Which rows of the Q and G conditions a lower bound can do without

Example 1: glycolonitrile, in the valence orbitals of 6-31G

Glycolonitrile (C₂H₃NO, SMILES OCC#N, with its heavy atoms numbered from the left). Its nuclei are fixed at these points, in Å:
O 0.101 −0.449 −1.495
C2 −0.038 0.592 −0.559
C3 0.007 0.126 0.816
N 0.016 −0.286 1.882
H5 −0.552 −1.136 −1.32
H6 −0.983 1.143 −0.702
H7 0.799 1.277 −0.731
We keep 22 electrons in 19 localized RHF/6-31G valence orbitals, freeze 8 core electrons and leave out everything beyond the span of the intrinsic atomic orbitals (built on a minimal ANO-RCC basis). Filled in Hartree–Fock: 1 = sp(O), 2 = p(O), 3 = σ(O–C2), 4 = σ(O–H5), 5 = σ(C2–C3), 6 = σ(C2–H6), 7 = σ(C2–H7), 8 = σ(C3–N), 9 = π(C3–N), 10 = π′(C3–N), 11 = sp(N). Empty: 12 = σ*(O–C2), 13 = σ*(O–H5), 14 = σ*(C2–C3), 15 = σ*(C2–H6), 16 = σ*(C2–H7), 17 = σ*(C3–N), 18 = π*(C3–N), 19 = π*′(C3–N).

H is the Hamiltonian in these orbitals, defined by its integrals rounded to doubles, and E₀ is its lowest singlet energy, in this finite basis and not the continuum. Energies are in millihartree, measured from the Hartree–Fock energy, rounded to −206.66847 hartree. Hartree–Fock means the solution that our iterations reach, which need not be the lowest. Bounds are proved, rounding errors included, and other numbers are only computed. The bounds are rounded outwards, and the windows between them come from the printed numbers, as do percentages. A solve can stop short of its optimum, usually by under 0.1 millihartree, so two solves of the same program can differ slightly.

A lower bound L comes from a semidefinite program that writes H − L as a sum of squares, plus terms that vanish at this electron number and spin. The P, Q and G conditions supply the squares O†O in which O is a sum of terms a_p a_q (P), of terms a†_p a†_q (Q), or of terms a†_p a_q and a constant (G). The dual program minimizes the energy over one- and two-electron density matrices that give the vanishing terms a zero mean and no allowed square a negative one. No real state need have these relaxed density matrices. A square's mean is a quadratic form in its coefficients, so each condition says that this form's matrix has no negative eigenvalue. To write it, we normal-order the terms with respect to Hartree–Fock, and count distinct products of spin-orbital operators as orthonormal.

An upper bound comes from a trial state, for which we try two or more choices of orbitals and starting point, suggested by a rough solve of a larger program that also has squares of cubic operators, and keep the most promising. Apart from the bound, we compute the state's second-order perturbation correction, from a random sample of its terms if there are too many to sum.

A selected-CI trial state of about 500,000 determinants in localized orbitals gives E₀ ≤ −251.9, and second-order perturbation theory would lower its energy by 0.48. P, Q and G give E₀ ≥ −315.8, so the window between the bounds is 63.9 wide.

Each of P, Q and G splits into blocks by the spin of O, with a row for each of its orthonormal two-operator terms. The table describes an optimal certificate. A block's weight is the sum of its squared coefficients, its rank counts the orthogonal squares that weigh over 1 millihartree, and its slack is the mean of its squares in the trial state. A spin multiplet of squares counts once in the rank, and in full in the weight.
block | rows | rank | weight | slack
singlet P | 190 | 21 | 1000 | 2.4
triplet P | 171 | 6 | 1300 | 2.0
singlet Q | 190 | 57 | 5100 | 6.3
triplet Q | 171 | 32 | 5400 | 5.1
singlet G | 361 | 95 | 20000 | 37.0
triplet G | 361 | 51 | 7000 | 11.0

We now remove rows from Q and G, to make the program smaller. We sort the orbitals into classes: π = 9, 10 (filled π); Π = 18, 19 (empty π); f = 1–8, 11 (other filled); e = 12–17 (other empty). The rows π†e of G are the terms a†_p a_q with p in π and q in e, the rows π†e† of Q are the terms a†_p a†_q, and ∗ is any orbital. Each round tries several removals, solves each roughly to find its loss, and keeps the one that loses least per row. We then solve that one accurately, so its bound can differ a little from what the loss suggests. Before solving, we find the rows' weight in the present certificate, and their deletion cost: the mean that the squares would have at the relaxed density matrices, where they now vanish, if we just deleted those terms.

A round's candidates are all such sets of rows, each within one block, that hold over 3.5% of the rows left in Q and G, counting as one any that would remove the same pairs of orbitals from the same block. With P, Q and G alone, we pass over any candidate that has 30% or more of the weight that Q and G began with. If we have more than eight to choose from, we try the four with the lowest value of (deletion cost + 0.01 × weight + 0.3)/rows^1.5, and four others at random. We leave out of the tables any whose solve doesn't converge. We stop after 11 rounds, or sooner if our losses reach half the window of P, Q and G, or if a round has fewer than four removals to compare.

Round 1, with 1083 rows of Q and G. We try 8 of the 33 candidates.
removal | rows | weight | deletion cost
(a) f†e† from singlet Q | 54 | 440 | 0.65
(b) ∗†∗† from singlet Q | 190 | 5100 | 0.00
(c) f†e† from triplet Q | 54 | 3800 | 1.9
(d) e†∗† from triplet Q | 93 | 3800 | 3.2
(e) e†f from singlet G | 54 | 110 | 109
(f) ∗†f from singlet G | 171 | 4300 | 193
(g) ∗†f from triplet G | 171 | 1800 | 35.8
(h) ∗†∗ from triplet G | 361 | 7000 | 0.00
Losses (here and below, from the unrounded bounds), smallest first: (a) 2.9, (c) 5.2, (d) 5.5, (b) 31.9, (g) 33.1, (h) 47.4, (e) 476, (f) 3830.
We remove (a), which leaves E₀ ≥ −318.7, a window of 66.8.

Round 2, with 1029 rows of Q and G. We try 8 of the 34 candidates.
removal | rows | weight | deletion cost
(a) ∗†∗† from singlet Q | 136 | 4200 | 0.00
(b) f†∗† from triplet Q | 126 | 4800 | 3.2
(c) ∗†∗† from triplet Q | 171 | 5300 | 0.00
(d) f†f from triplet G | 81 | 2000 | 4.3
(e) f†∗ from triplet G | 171 | 5700 | 35.6
(f) ∗†f from triplet G | 171 | 2100 | 36.7
(g) ∗†e from triplet G | 114 | 4900 | 37.3
(h) ∗†∗ from triplet G | 361 | 7600 | 0.00
Losses, smallest first: (b) 7.1, (c) 7.3, (d) 13.1, (a) 29.0, (g) 40.7, (f) 42.1, (e) 45.5, (h) 59.8.
We remove (c), which leaves E₀ ≥ −326.0, a window of 74.1.

Round 3, with 858 rows of Q and G. We try 8 of the 32 candidates.
removal | rows | weight | deletion cost
(a) ∗†∗† from singlet Q | 136 | 4300 | 0.00
(b) Π†∗ from singlet G | 38 | 1300 | 150
(c) f†f from singlet G | 81 | 5300 | 74.7
(d) π†∗ from triplet G | 38 | 660 | 11.5
(e) f†∗ from triplet G | 171 | 6800 | 36.2
(f) e†∗ from triplet G | 114 | 1300 | 36.0
(g) ∗†f from triplet G | 171 | 3300 | 38.4
(h) ∗†∗ from triplet G | 361 | 9200 | 0.00
Losses, smallest first: (d) 9.2, (a) 33.9, (f) 40.8, (g) 78.5, (e) 84.4, (h) 111, (b) 457, (c) 11000.
We remove (d), which leaves E₀ ≥ −335.2, a window of 83.3.

Round 4, with 820 rows of Q and G. We try 8 of the 31 candidates.
removal | rows | weight | deletion cost
(a) π†∗† from singlet Q | 37 | 1400 | 19.0
(b) Π†∗† from singlet Q | 37 | 440 | 30.3
(c) ∗†∗† from singlet Q | 136 | 5300 | 0.00
(d) π†∗ from singlet G | 38 | 2100 | 101
(e) Π†∗ from triplet G | 38 | 260 | 6.4
(f) e†f from triplet G | 54 | 29 | 28.3
(g) ∗†Π from triplet G | 34 | 260 | 2.8
(h) ∗†∗ from triplet G | 323 | 10000 | 0.00
Losses, smallest first: (g) 3.4, (e) 7.6, (f) 13.8, (a) 19.6, (b) 25.5, (c) 40.5, (h) 102, (d) 603.
We remove (g), which leaves E₀ ≥ −338.6, a window of 86.7.

Round 5, with 786 rows of Q and G. We try 8 of the 30 candidates.
removal | rows | weight | deletion cost
(a) π†∗† from singlet Q | 37 | 1100 | 14.6
(b) f†∗† from singlet Q | 81 | 4500 | 40.2
(c) ∗†∗† from singlet Q | 136 | 5000 | 0.00
(d) f†e from singlet G | 54 | 7200 | 122
(e) Π†∗ from triplet G | 34 | 61 | 6.0
(f) f†∗ from triplet G | 153 | 7300 | 39.8
(g) ∗†π from triplet G | 34 | 75 | 5.5
(h) ∗†∗ from triplet G | 289 | 9000 | 0.00
Losses, smallest first: (g) 6.1, (e) 6.7, (a) 25.2, (b) 43.1, (c) 49.0, (f) 89.6, (h) 98.2, (d) 1120.
We remove (g), which leaves E₀ ≥ −344.7, a window of 92.8.

Round 6, with 752 rows of Q and G. We try 8 of the 29 candidates.
removal | rows | weight | deletion cost
(a) ∗†∗† from singlet Q | 136 | 5700 | 0.00
(b) e†∗ from singlet G | 114 | 3400 | 207
(c) ∗†Π from singlet G | 38 | 2400 | 122
(d) Π†∗ from triplet G | 30 | 100 | 1.1
(e) e†e from triplet G | 36 | 1600 | 5.3
(f) ∗†f from triplet G | 153 | 3800 | 30.0
(g) ∗†e from triplet G | 102 | 4000 | 30.0
(h) ∗†∗ from triplet G | 255 | 7800 | 0.00
Losses, smallest first: (d) 1.9, (e) 27.9, (a) 52.4, (g) 59.9, (f) 81.1, (h) 92.1, (c) 763, (b) 6730.
We remove (d), which leaves E₀ ≥ −346.6, a window of 94.7.

Round 7, with 722 rows of Q and G. We try 8 of the 28 candidates.
removal | rows | weight | deletion cost
(a) e†∗† from singlet Q | 45 | 79 | 42.3
(b) ∗†∗† from singlet Q | 136 | 5900 | 0.00
(c) π†∗ from singlet G | 38 | 2400 | 111
(d) f†e from singlet G | 54 | 7300 | 125
(e) e†e from triplet G | 36 | 1700 | 5.2
(f) e†∗ from triplet G | 90 | 1700 | 25.5
(g) ∗†f from triplet G | 135 | 3700 | 26.7
(h) ∗†∗ from triplet G | 225 | 7400 | 0.00
Losses, smallest first: (a) 24.9, (e) 27.5, (f) 47.3, (b) 53.8, (g) 79.7, (h) 90.2, (c) 644, (d) 1180.
We remove (b), which leaves E₀ ≥ −400.4, a window of 148.5.

In all, removing 46% of the rows of Q and G has taken the window from 63.9 to 148.5.

Example 2: the molecule C₃H₁₀N₂O (SMILES CCN(N)OC) with its C2–N3 bond stretched to 2.20 Å, in the valence orbitals of 6-31G

The definitions and methods carry over from above, with every symbol now referring to this example.

The molecule C₃H₁₀N₂O (SMILES CCN(N)OC, with its heavy atoms numbered from the left), with its C2–N3 bond stretched from 1.46 to 2.20 Å. Its nuclei are fixed at these points, in Å:
C1 −0.025 −0.915 −2.459
C2 0.349 0.404 −1.8
N3 −0.333 0.432 0.291
N4 −0.17 1.673 0.934
O 0.467 −0.521 1.003
C6 −0.253 −1.061 2.082
H7 −1.099 −1.071 −2.393
H8 0.27 −0.904 −3.505
H9 0.479 −1.735 −1.957
H10 −0.159 1.232 −2.304
H11 1.437 0.565 −1.858
H12 −0.982 2.248 0.744
H13 0.682 2.162 0.652
H14 −0.545 −0.276 2.785
H15 −1.146 −1.59 1.735
H16 0.429 −1.758 2.566
We keep 38 electrons in 34 localized RHF/6-31G valence orbitals, freeze 12 core electrons and leave out everything beyond the span of the intrinsic atomic orbitals (built on a minimal ANO-RCC basis). Filled in Hartree–Fock: 1 = σ(C1–C2), 2 = σ(C1–H7), 3 = σ(C1–H8), 4 = σ(C1–H9), 5 = σ(C2–N3), 6 = σ(C2–H10), 7 = σ(C2–H11), 8 = sp(N3), 9 = σ(N3–N4), 10 = σ(N3–O), 11 = sp(N4), 12 = σ(N4–H12), 13 = σ(N4–H13), 14 = sp(O), 15 = p(O), 16 = σ(O–C6), 17 = σ(C6–H14), 18 = σ(C6–H15), 19 = σ(C6–H16). Empty: 20 = σ*(C1–C2), 21 = σ*(C1–H7), 22 = σ*(C1–H8), 23 = σ*(C1–H9), 24 = σ*(C2–N3), 25 = σ*(C2–H10), 26 = σ*(C2–H11), 27 = σ*(N3–N4), 28 = σ*(N3–O), 29 = σ*(N4–H12), 30 = σ*(N4–H13), 31 = σ*(O–C6), 32 = σ*(C6–H14), 33 = σ*(C6–H15), 34 = σ*(C6–H16).

Energies are in millihartree, measured from the Hartree–Fock energy, rounded to −302.82268 hartree.

A selected-CI trial state of about 2 million determinants in localized orbitals gives E₀ ≤ −411.6, and second-order perturbation theory would lower its energy by 3.7. P, Q and G give E₀ ≥ −554.5, so the window between the bounds is 142.9 wide.

The table describes an optimal certificate.
block | rows | rank | weight | slack
singlet P | 595 | 43 | 1800 | 5.1
triplet P | 561 | 13 | 3400 | 4.5
singlet Q | 595 | 109 | 7600 | 16.5
triplet Q | 561 | 57 | 6500 | 9.1
singlet G | 1156 | 193 | 37000 | 83.8
triplet G | 1156 | 112 | 12000 | 23.7

We now remove rows from Q and G, to make the program smaller. We sort the orbitals into classes: n = 8, 11, 14, 15 (filled, on one atom); f = 1–7, 9, 10, 12, 13, 16–19 (other filled); e = 20–34 (empty). The rows n†e of G are the terms a†_p a_q with p in n and q in e, the rows n†e† of Q are the terms a†_p a†_q, and ∗ is any orbital.

Round 1, with 3468 rows of Q and G. We try 8 of the 32 candidates.
removal | rows | weight | deletion cost
(a) f†e† from singlet Q | 225 | 670 | 4.0
(b) ∗†∗† from singlet Q | 595 | 7600 | 0.00
(c) n†∗† from triplet Q | 126 | 2100 | 9.0
(d) f†e† from triplet Q | 225 | 4300 | 8.3
(e) ∗†∗† from triplet Q | 561 | 6500 | 0.00
(f) f†f from singlet G | 225 | 9000 | 242
(g) e†f from triplet G | 225 | 87 | 84.3
(h) ∗†∗ from triplet G | 1156 | 12000 | 0.00
Losses (here and below, from the unrounded bounds), smallest first: (c) 5.4, (d) 9.7, (e) 10.7, (a) 11.8, (g) 40.2, (b) 54.9, (h) 126, (f) 20100.
We remove (e), which leaves E₀ ≥ −565.2, a window of 153.6.

Round 2, with 2907 rows of Q and G. We try 8 of the 29 candidates.
removal | rows | weight | deletion cost
(a) f†e† from singlet Q | 225 | 1100 | 5.7
(b) f†∗† from singlet Q | 405 | 6800 | 77.3
(c) ∗†∗† from singlet Q | 595 | 9100 | 0.00
(d) ∗†n from singlet G | 136 | 1600 | 62.2
(e) f†e from triplet G | 225 | 5400 | 90.1
(f) e†e from triplet G | 225 | 2500 | 10.6
(g) ∗†f from triplet G | 510 | 4800 | 94.9
(h) ∗†∗ from triplet G | 1156 | 14000 | 0.00
Losses, smallest first: (a) 14.9, (e) 39.0, (f) 41.6, (b) 48.6, (c) 68.4, (g) 170, (h) 232, (d) 3600.
We remove (a), which leaves E₀ ≥ −580.1, a window of 168.5.

Round 3, with 2682 rows of Q and G. We try 8 of the 28 candidates.
removal | rows | weight | deletion cost
(a) e†∗† from singlet Q | 180 | 270 | 86.3
(b) ∗†∗† from singlet Q | 370 | 6300 | 0.00
(c) f†e from singlet G | 225 | 15000 | 343
(d) e†f from singlet G | 225 | 340 | 332
(e) e†f from triplet G | 225 | 84 | 81.1
(f) e†e from triplet G | 225 | 2500 | 9.8
(g) e†∗ from triplet G | 510 | 2600 | 95.3
(h) ∗†∗ from triplet G | 1156 | 15000 | 0.00
Losses, smallest first: (e) 40.3, (a) 45.5, (f) 45.8, (b) 53.5, (g) 112, (h) 290, (d) 2000, (c) 3220.
We remove (b), which leaves E₀ ≥ −633.6, a window of 222.0.

In all, removing 33% of the rows of Q and G has taken the window from 142.9 to 222.0.

Example 3: methyl vinyl ether with its C1–O bond stretched to 2.10 Å, in the valence orbitals of 6-31G

The definitions and methods carry over from above, with every symbol now referring to this example.

Methyl vinyl ether (C₃H₆O, SMILES COC=C, with its heavy atoms numbered from the left), with its C1–O bond stretched from 1.41 to 2.10 Å. Its nuclei are fixed at these points, in Å:
C1 −0.321 2.166 0
O 0.581 0.27 0
C3 −0.27 −0.791 0
C4 0.158 −2.042 0
H5 0.49 2.892 0
H6 −0.94 2.315 −0.892
H7 −0.94 2.315 0.892
H8 −1.328 −0.547 0
H9 −0.536 −2.86 0
H10 1.208 −2.27 0
We keep 24 electrons in 22 localized RHF/6-31G valence orbitals, freeze 8 core electrons and leave out everything beyond the span of the intrinsic atomic orbitals (built on a minimal ANO-RCC basis). Filled in Hartree–Fock: 1 = σ(C1–O), 2 = σ(C1–H5), 3 = σ(C1–H6), 4 = σ(C1–H7), 5 = sp(O), 6 = p(O), 7 = σ(O–C3), 8 = σ(C3–C4), 9 = π(C3–C4), 10 = σ(C3–H8), 11 = σ(C4–H9), 12 = σ(C4–H10). Empty: 13 = σ*(C1–O), 14 = σ*(C1–H5), 15 = σ*(C1–H6), 16 = σ*(C1–H7), 17 = σ*(O–C3), 18 = σ*(C3–C4), 19 = π*(C3–C4), 20 = σ*(C3–H8), 21 = σ*(C4–H9), 22 = σ*(C4–H10).

Energies are in millihartree, measured from the Hartree–Fock energy, rounded to −191.71958 hartree.

A selected-CI trial state of about 1 million determinants in localized orbitals gives E₀ ≤ −282.0, and second-order perturbation theory would lower its energy by 0.59. P, Q and G give E₀ ≥ −373.1, so the window between the bounds is 91.1 wide.

The table describes an optimal certificate.
block | rows | rank | weight | slack
singlet P | 253 | 32 | 1500 | 4.7
triplet P | 231 | 10 | 3100 | 4.9
singlet Q | 253 | 58 | 4700 | 9.5
triplet Q | 231 | 26 | 3400 | 4.8
singlet G | 484 | 106 | 22000 | 51.1
triplet G | 484 | 61 | 7600 | 15.9

We now remove rows from Q and G, to make the program smaller. We sort the orbitals into classes: n = 5, 6 (filled, on one atom); f = 1–4, 7–12 (other filled); e = 13–22 (empty). The rows n†e of G are the terms a†_p a_q with p in n and q in e, the rows n†e† of Q are the terms a†_p a†_q, and ∗ is any orbital.

Round 1, with 1452 rows of Q and G. We try 8 of the 28 candidates.
removal | rows | weight | deletion cost
(a) f†e† from singlet Q | 100 | 370 | 2.4
(b) f†e† from triplet Q | 100 | 1700 | 3.9
(c) e†∗† from triplet Q | 165 | 2400 | 0.77
(d) ∗†∗† from triplet Q | 231 | 3400 | 0.00
(e) e†f from singlet G | 100 | 220 | 215
(f) e†e from singlet G | 100 | 5400 | 141
(g) ∗†f from singlet G | 220 | 5600 | 360
(h) ∗†∗ from triplet G | 484 | 7600 | 0.00
Losses (here and below, from the unrounded bounds), smallest first: (b) 4.8, (c) 5.3, (d) 5.4, (a) 9.4, (h) 65.2, (e) 1110, (g) 9230, (f) 9380.
We remove (d), which leaves E₀ ≥ −378.4, a window of 96.4.

Round 2, with 1221 rows of Q and G. We try 8 of the 29 candidates.
removal | rows | weight | deletion cost
(a) f†e† from singlet Q | 100 | 540 | 3.2
(b) ∗†∗† from singlet Q | 253 | 5100 | 0.00
(c) f†f from triplet G | 100 | 2400 | 7.6
(d) f†e from triplet G | 100 | 3600 | 56.8
(e) ∗†n from triplet G | 44 | 260 | 3.3
(f) ∗†f from triplet G | 220 | 2700 | 58.6
(g) ∗†e from triplet G | 220 | 5700 | 60.6
(h) ∗†∗ from triplet G | 484 | 8600 | 0.00
Losses, smallest first: (e) 4.3, (a) 11.2, (d) 26.9, (c) 31.9, (b) 47.0, (g) 60.6, (f) 82.3, (h) 107.
We remove (e), which leaves E₀ ≥ −382.7, a window of 100.7.

Round 3, with 1177 rows of Q and G. We try 8 of the 27 candidates.
removal | rows | weight | deletion cost
(a) f†e† from singlet Q | 100 | 580 | 3.6
(b) ∗†∗† from singlet Q | 253 | 5500 | 0.00
(c) f†e from singlet G | 100 | 9400 | 224
(d) f†f from triplet G | 100 | 2700 | 8.5
(e) e†f from triplet G | 100 | 53 | 51.0
(f) e†e from triplet G | 100 | 1800 | 7.2
(g) ∗†e from triplet G | 220 | 5500 | 56.3
(h) ∗†∗ from triplet G | 440 | 8500 | 0.00
Losses, smallest first: (a) 16.2, (e) 24.3, (f) 25.9, (d) 33.4, (b) 58.3, (g) 61.6, (h) 103, (c) 1710.
We remove (a), which leaves E₀ ≥ −398.9, a window of 116.9.

Round 4, with 1077 rows of Q and G. We try 8 of the 27 candidates.
removal | rows | weight | deletion cost
(a) f†∗† from singlet Q | 75 | 2700 | 42.8
(b) ∗†∗† from singlet Q | 153 | 3400 | 0.00
(c) f†f from singlet G | 100 | 5800 | 177
(d) e†f from singlet G | 100 | 240 | 227
(e) f†∗ from triplet G | 200 | 6100 | 62.6
(f) e†e from triplet G | 100 | 1900 | 8.1
(g) ∗†f from triplet G | 220 | 3100 | 59.0
(h) ∗†∗ from triplet G | 440 | 8600 | 0.00
Losses, smallest first: (a) 24.7, (f) 31.6, (b) 42.1, (e) 103, (g) 103, (h) 129, (d) 1190, (c) 13500.
We remove (b), which leaves E₀ ≥ −440.9, a window of 158.9.

In all, removing 36% of the rows of Q and G has taken the window from 91.1 to 158.9.